Eleven electrons in a two-dimensional parabolic dot

N = 11 electrons have H = Σ½(pᵢ² + rᵢ²) + ΣV(rᵢⱼ) on ℝ², in oscillator units, with V = 1/r for each of 55 pair distances r. The ratio of the oscillator length to the effective Bohr radius is thus 1. E is the ground-state energy.

Bounds are rounded outwards (lower ones down, upper ones up), and the constants in the Onsager bound in the safe direction. Gaps come from the printed numbers.

Filling shells gives 2 × 1 + 4 × 2 + 5 × 3 = 25 for V = 0, of which 24 is internal. Keeping fractions x of the internal kinetic energy and y of the trap leaves 24√(xy).

Tangent: convexity in r² gives 1/r ≥ 3/(2 × 2.7) − r²/(2 × 2.7³). Over 55 pairs that uses 11 × 1/2.7³ = 0.55886 of the trap, so E ≥ 1 + 24√0.44114 + 82.5/2.7, at least 47.49.

Pairs: give them 0.2 of the kinetic energy and 0.66 of the trap, as 0.4p²/11 + 0.66r²/22 + 1/r each. Its levels are certified to be at least 0.6441 if even and 0.6499 if odd, and the Young diagram [2⁵,1] allows the most even pairs, (55 − 20)/2 = 17.5. So E ≥ 1 + 24√(0.8 × 0.34) + 17.5 × 0.6441 + 37.5 × 0.6499 ≥ 49.15. Giving them everything, as Hall and Post do, yields 48.10.

Onsager: centre a countercharge 11 on the centre of mass, ρ = 0, with surface density ∝ √(3.6² − ρ²). In the plane its potential is at least 8.25π(1 − ρ²/25.92)/3.6, and its self-energy is 36.3π/3.6. Spreading each electron on a sphere of radius 3.6/√33 costs at most √33/3.6. As field energy is positive, ΣV + 0.55552 × ½Σρᵢ² ≥ 1 × (47.516 − 17.553) up to rounding, so E ≥ 1 + 24√0.44448 + 29.963, at least 46.96.

From above, average the C(6, 5) determinants of least quanta at internal frequency Ω. By relative quanta q, with 1/r in units of √(πΩ/2):
q | pairs | ⟨1/r⟩ | product
0 | 19/2 | 1 | 9.500
1 | 27 | 1/2 | 13.500
2 | 27/4 | 1/2 | 3.375
3 | 21/2 | 3/8 | 3.938
4 | 5/4 | 3/8 | 0.469
The sum is 30.782, so the energy is 1 + 12(Ω + 1/Ω) + 38.580√Ω, and Ω = 0.56 gives E ≤ 58.02.

Relative to the shift 58.02 − 25, the gaps are 32% for the tangent, 27% for pairs and 33% for Onsager, so 49.15 ≤ E ≤ 58.02.

For other N:
N | free | tangent point | tangent bound | radius | Onsager | Ω | upper
5 | 8 | 2.2 | 12.91 | 3.15 | 11.59 | 0.63 | 15.36
10 | 22 | 2.65 | 40.75 | 3.55 | 39.84 | 0.58 | 49.59
12 | 28 | 2.75 | 54.56 | 3.65 | 54.51 | 0.55 | 66.92
22 | 70 | 3.3 | 148.96 | 4.3 | 159.26 | 0.51 | 186.13